Second-order perturbation theory made rigorous: a lower bound on the ¹S energy of Mo³²⁺

In Mo³²⁺, N = 10 electrons move around a fixed nucleus of charge Z = 42. In atomic units their nonrelativistic Hamiltonian is H = Σ h_i + Σ 1/r_ij, with h = −½∇² − Z/r and the second sum over the 45 pairs. We bound E, the lowest energy with total spin S = 0, orbital angular momentum L = 0 and even parity, in the continuum and not just in a basis set. H conserves those and the z components of S and L, so we fix them all. States and levels of H always mean those of this sector. Working is shown rounded, but the final bounds have been verified in interval arithmetic from the exact integrals. Bounds on E are rounded outwards, and the windows between them come from the printed numbers. Some other working uses unrounded values, so its last digits may not match, and a number printed as zero may only be small.

Shells and pairs
The levels of h are −Z²/2n², which is −882 for the K shell (1s) and −220.5 for the L shell (2s and 2p). Call everything orthogonal to them external, or X. There h ≥ −Z²/18 = −98.0. The lowest occupation of the shells is K²L⁸, with a one-electron energy of −2Z² = −3528. Its only ¹S term comes from the configuration 1s² 2s² 2p⁶. Call it Φ. Here are the hydrogenic pair states ψ, with the mean number of pairs that Φ has in each. The last column is the squared norm of the part of ψ/r₁₂ in which both electrons are external.
pair | number | ⟨r₁₂⟩ | ⟨1/r₁₂⟩ | both external
1s² ¹S | 1 | 0.05208 | 26.25 | 338
1s2s ¹S | 1 | 0.1469 | 9.737 | 64.1
1s2s ³S | 3 | 0.1491 | 7.893 | 1.74
1s2p ¹P° | 3 | 0.1216 | 10.91 | 33.3
1s2p ³P° | 9 | 0.1281 | 9.481 | 7.73
2s² ¹S | 1 | 0.2015 | 6.316 | 14.9
2s2p ¹P° | 3 | 0.1602 | 8.039 | 22.6
2s2p ³P° | 9 | 0.2121 | 5.578 | 2.81
2p² ¹S | 1 | 0.1627 | 9.105 | 57.9
2p² ³P | 9 | 0.1719 | 6.891 | 6.36
2p² ¹D | 5 | 0.1682 | 7.777 | 22.7
The pairs 2s² ¹S and 2p² ¹S have the same symmetry. The element between them is 0.04494 for r₁₂.

The upper bound
Summed over the pairs, the repulsion is 26.25 + 9.737 + 3·7.893 + 3·10.91 + 9·9.481 + 6.316 + 3·8.039 + 9·5.578 + 9.105 + 9·6.891 + 5·7.777 = 368.4, so the hydrogenic state has the energy −3159.6. With Z − q in place of Z in its orbitals, it has −2(Z² − q²) + 8.771(Z − q). That is least at q = 2.19, and gives E ≤ −3169.2. Hydrogenic orbitals with the separate charges 41.6 for 1s, 39.7 for 2s and 38 for 2p, made orthogonal in order of n, give E ≤ −3174.0.

Floors under the other states
Bazley's inequality says that 1/r₁₂ ≥ Π(Π r₁₂ Π)⁻¹Π for any projector Π on pair states. For each pair we may choose Π according to where the other electrons are, since that commutes with everything that acts on the pair. Take Π to project on the KK, KL or LL pair states, whichever makes the number of K electrons 2. The resulting Hamiltonian conserves the occupation of the shells. With two K electrons, each pair within the K and L shells keeps a repulsion of 1/⟨r₁₂⟩. The exception is 2s² ¹S with 2p² ¹S, whose 2 × 2 matrix has to be inverted. That gives them 5.287 and 6.551, with −1.461 between them. All other pairs keep nothing.

In K²L⁷X, the K and L electrons must have spin 1/2. Of such terms, 1s² 2s² 2p⁵ ²P° keeps the least repulsion, 19.20 + 6.807 + 3·6.708 + (5/2)·8.222 + (15/2)·7.805 + 5.287 + (5/2)·6.244 + (15/2)·4.716 + (2/3)·6.551 + 6·5.818 + (10/3)·5.946 = 240.6. In the same way, each other occupation that occurs in the sector has a floor under its energy.
occupation | one-electron energy ≥ | lowest term | repulsion kept | floor
K²L⁷X | −3405.5 | 1s² 2s² 2p⁵ ²P° | 240.6 | −3164.9
K²L⁶X² | −3283.0 | 1s² 2s² 2p⁴ ³P | 190.8 | −3092.2
KL⁸X | −2744.0 | – | 0 | −2744.0
KL⁷X² | −2621.5 | – | 0 | −2621.5
L⁸X² | −1960.0 | – | 0 | −1960.0
Of the remaining occupations that symmetry doesn't rule out, K²L⁵X³ has the lowest floor, −3013.6.
Φ itself keeps a repulsion of 296.1, for an energy of −3231.9. So far, then, E ≥ −3231.9.

Treating Φ exactly
We needn't give up any repulsion in Φ. Let μ = ⟨Φ|H|Φ⟩ = −3159.6, and let R = (H − μ)Φ be the residual. Divide the states orthogonal to Φ into parts, such that H is at least the operator that equals μ + g_c on part c, and let w_c be the squared norm of R in that part. For a state aΦ + Σ χ_c, completing the square in each χ_c gives
⟨H − μ + x⟩ ≥ x|a|² + Σ [2 Re(a⟨χ_c|R⟩) + (x + g_c)|χ_c|²] ≥ [x − Σ w_c/(x + g_c)]|a|².
So E ≥ μ − x whenever every x + g_c is positive and x ≥ Σ w_c/(x + g_c). This is the Feshbach–Schur, or Löwdin, bound. Each gap g_c is a floor less μ.

Since Φ is an eigenstate of Σ h_i, R is just the part of (Σ 1/r_ij)Φ that is orthogonal to Φ. Its weight in K²L⁶X² is 14.9 + 3·22.6 + 9·2.81 + 57.9 + 9·6.36 + 5·22.7 = 336. Its weight in K²L⁷X can be estimated from the spherical mean Y(r) of the potential that an outer electron feels from the others. The external part of Y times its orbital has a squared norm of ⟨Y²⟩ less the part within K and L, which is 4722 − 4299 = 422 for 2s and 5614 − 5207 = 407 for 2p. That adds up to 3288 over the outer electrons, and with exchange and the other moves it is 2837. Its whole squared norm is the variance σ² = 3952, and the lowest gap is g = −5.3. Temple's inequality needs a gap g well above zero, and is of no use here. Our inequality with a single part needs x(x − 5.3) = 3952, or x = 65.6. But not all of R lies at the lowest floor. With one part for each occupation, x = 57.8:
part | weight w | gap g | w/(x + g)
K²L⁷X | 2837 | −5.3 | 54.0
K²L⁶X² | 336 | 67.5 | 2.7
KL⁸X | 202 | 415.6 | 0.4
KL⁷X² | 239 | 538.1 | 0.4
L⁸X² | 338 | 1200 | 0.3

Step 1
We can divide a part further by the hydrogenic shell n of its external electrons, counting the continuum as n = ∞. Beyond shell n, each has h ≥ −Z²/2(n + 1)². At each step we try separating the next shell wherever we can, as far as n = 4 for one external electron and n = 3 for two.

Fixing the angular momentum l of a lone external electron fixes the parity of the others and limits their L, which can rule out their lowest term. In each part of K²L⁷X that isn't yet divided by l, we try separating l = 0, the only l with any weight that would raise the floor.

The Hamiltonian H′ behind the floors discards D = H − H′ ≥ 0, whose mean in Φ is Δ = 368.4 − 296.1 = 72.2. With P = |Φ⟩⟨Φ|, our bound amounts to dropping (1 − P)D(1 − P). If we drop (1 − τP)D(1 − τP) instead, R is multiplied by τ, and Φ loses (1 − τ)²Δ. Writing s = Σ w_c/(x + g_c), the condition becomes x ≥ (1 − τ)²Δ + τ²s, which at the best τ is x ≥ sΔ/(s + Δ).

Of the six divisions that we try, we list the best two.
try | x falls by
separate n = 3 in K²L⁷X | 8.8
separate l = 0 in K²L⁷X | 0.6
use the discarded repulsion | 18.3
So we use the discarded repulsion. Then x = 39.5, with s = 87.2.

Step 2
Of the six divisions that we try, we list the best three.
try | x falls by
separate n = 3 in K²L⁷X | 5.1
separate l = 0 in K²L⁷X | 0.4
separate n = 3 in K²L⁶X² | 0.2
So we separate n = 3 in K²L⁷X. Then x = 34.4, with:
part | weight w | gap g | w/(x + g)
K²L⁷X with n = 3 for X | 1075 | −5.3 | 36.9
K²L⁷X with n ≥ 4 for X | 1762 | 37.6 | 24.5

Step 3
The floors don't need any repulsion in Φ. So where Π would put a pair's electron back in the L shell to make K²L⁸, we can instead project on pairs with that electron in shell n = 3. The largest eigenvalue of r₁₂ is under 13.62/Z with a K partner and 16.81/Z with an L partner, so that shell's floor in K²L⁷X rises by 42(2/13.62 + 7/16.81) = 23.7. But Φ then keeps only its KK repulsion, so Δ grows to 349.2.

Of the seven divisions that we try, we list the best three.
try | x falls by
separate l = 0 in K²L⁷X with n = 3 for X | 0.3
separate n = 4 in K²L⁷X | 0.9
separate n = 3 in K²L⁶X² | 0.2
let the n = 3 electron of K²L⁷X feel the repulsion | −5.7
So we separate n = 4 in K²L⁷X. Then x = 33.6, with:
part | weight w | gap g | w/(x + g)
K²L⁷X with n = 4 for X | 292 | 37.6 | 4.1
K²L⁷X with n ≥ 5 for X | 1470 | 57.4 | 16.2

Step 4
Of the seven divisions that we try, we list the best three.
try | x falls by
separate l = 0 in K²L⁷X with n = 3 for X | 0.3
separate l = 0 in K²L⁷X with n ≥ 5 for X | 0.0
separate n = 3 in K²L⁶X² | 0.3
let the n = 3 electron of K²L⁷X feel the repulsion | −4.4
We keep a try only if it lowers x by at least 1.2%, before rounding. Here none does, so we stop.

The proof
Take x = 33.6. The lowest gap of any state is −5.3, so every x + g_c is positive, and Σ w_c/(x + g_c) = 1074.8/28.305 + 291.63/71.180 + 1470.5/91.025 + 336.46/101.06 + 201.87/449.23 + 238.88/571.73 + 337.95/1233.2 = 62.69. With Δ = 72.23, that makes sΔ/(s + Δ) = 33.56 ≤ x. So E ≥ μ − 33.6, with μ ≥ −3159.7.

Result
−3193.3 ≤ E ≤ −3174.0. The window of 19.3 is 5.2% of the hydrogenic state's repulsion, where Bazley's inequality alone left 57.9.